Quantum bond vibrations in a C₁₃H₁₁ skeleton with one five-membered ring and one six-membered ring

In a Su–Schrieffer–Heeger model without Coulomb terms, 13 π electrons in all, each of spin ½, move on 13 carbon atoms, bonded along 1–2–3–4–5–6–7–8–9–10–11–3, 6–10, 7–12–13. The one-electron matrix h has −t on each of the 14 bonds, and each t is the coordinate of its own untruncated oscillator, with the potential (t − 1)²/κ and the quantum ω. In units of an unstrained bond's hopping, κ = 1 and ω = 0.1. Enclose the ground energy E, counted from the free oscillators' zero-point energy.

Bounds are rounded outwards (lower ones down, upper ones up), and both terms of a bond's energy are rounded so as to lower it. The tables' gaps come from the printed numbers.

At t = 1, det(x + h) = (x² + x − 1)(x¹¹ − x¹⁰ − 12x⁹ + 11x⁸ + 49x⁷ − 40x⁶ − 83x⁵ + 55x⁴ + 61x³ − 28x² − 16x + 4). The occupied Hückel levels are −2.415, −1.886, −1.363, −1.231, −0.815, −0.618, −0.212, the last singly, which before rounding give −16.870. A Lewis structure that doubles 2–3, 4–5, 6–7, 8–9, 10–11, 12–13, at t = 2, gives E ≤ −6·3 = −18.

At any geometry the electrons' energy is at least −tr|X|, with X = h − μ, and tr|X| ≤ tr(A + XA⁻¹X)/2 for every matrix A > 0. That is quadratic in the t's, so H lies above a set of softened harmonic oscillators. For μ = 0 and a diagonal A, each atom adds −A/2. A bond gains −ct², with c the mean of 1/A on its two atoms, and its ground energy is −c/(1 − κc) + (ω/2)(√(1 − κc) − 1).
A = 2.5, as in McClelland's bound, gives E ≥ −13·1.25 − 14(0.6667 + 0.0113) = −25.742. Better, take A = 1.9 on the two atoms with one bond, 2.4 on the seven atoms with two bonds and 2.8 on the four atoms with three bonds:
two bonds of type 1–2: c = 215/456, 1 − κc = 241/456, energy −0.8922 − 0.0137
two bonds of type 2–2: c = 5/12, 1 − κc = 7/12, energy −0.7143 − 0.0119
eight bonds of type 2–3: c = 65/168, 1 − κc = 103/168, energy −0.6311 − 0.0109
two bonds of type 3–3: c = 5/14, 1 − κc = 9/14, energy −0.5556 − 0.01
So E ≥ −(2·1.9 + 7·2.4 + 4·2.8)/2 − 2·0.9059 − 2·0.7262 − 8·0.642 − 2·0.5656 = −25.4314.

From above, relaxing the bonds to t = 1 + κp, with p the bond order, moves the levels to −3.76, −2.96, −2.23, −2.08, −1.52, −1.14, −0.32, at an elastic cost of 5.447. From the unrounded levels, that determinant gives E ≤ −22.266, and mixing in states with one phonon and one electron–hole pair gives E ≤ −22.327 (60 ms). The tables give upper minus lower bound relative to the upper bound's gain over Hückel, here 5.457. The choice A = |X|, with μ at the Fermi level, makes the inequality exact at one geometry, but here μ lies on the half-filled level, so |X| is singular. The first two rows are worked above, and the last bound is a separate certificate with a full matrix A.
A | E ≥ | gap
a number | −25.742 | 63%
by number of bonds | −25.4314 | 57%
optimized (0.2 s) | −22.797 | 8.6%

The optimized A leaves frequencies of 0.13, 0.30, 0.36, 0.46, 0.50, 0.55, 0.61, 0.64, 0.70, 0.71, 0.74, 0.75, 0.77, 0.79 times ω. Against the determinant it loses 0.531, 44% of that in the potential's minimum and 56% in zero-point energy, while the phonon admixture gains 0.061. Uncertified:
bonds | relaxed t | mean t in the lower bound
1–2 | 1.94 | 1.93
2–3 | 1.34 | 1.34
3–4 | 1.61 | 1.59
3–11 | 1.60 | 1.62
4–5 | 1.68 | 1.69
5–6 | 1.60 | 1.59
6–7 | 1.45 | 1.44
6–10 | 1.53 | 1.51
7–8 | 1.52 | 1.53
7–12 | 1.45 | 1.42
8–9 | 1.77 | 1.74
9–10 | 1.39 | 1.42
10–11 | 1.65 | 1.63
12–13 | 1.87 | 1.88

one change | range of relaxed t | E ≥, optimized A | E ≤ | gap
ω = 0.03 | as above | −22.584 | −22.285 | 5.5%
ω = 0.3 | as above | −23.345 | −22.431 | 16%
ω = 0.5 | as above | −23.828 | −22.519 | 23%
ω = 1 | as above | −24.907 | −22.694 | 38%
κ = 0.1 | 1.04 to 1.09 | −17.508 | −17.413 | 17%
κ = 0.2 | 1.08 to 1.18 | −18.104 | −17.957 | 14%
κ = 0.3 | 1.12 to 1.27 | −18.694 | −18.502 | 12%
κ = 1.2 | 1.39 to 2.13 | −23.977 | −23.425 | 8.4%
κ = 1.5 | 1.46 to 2.42 | −25.758 | −25.076 | 8.3%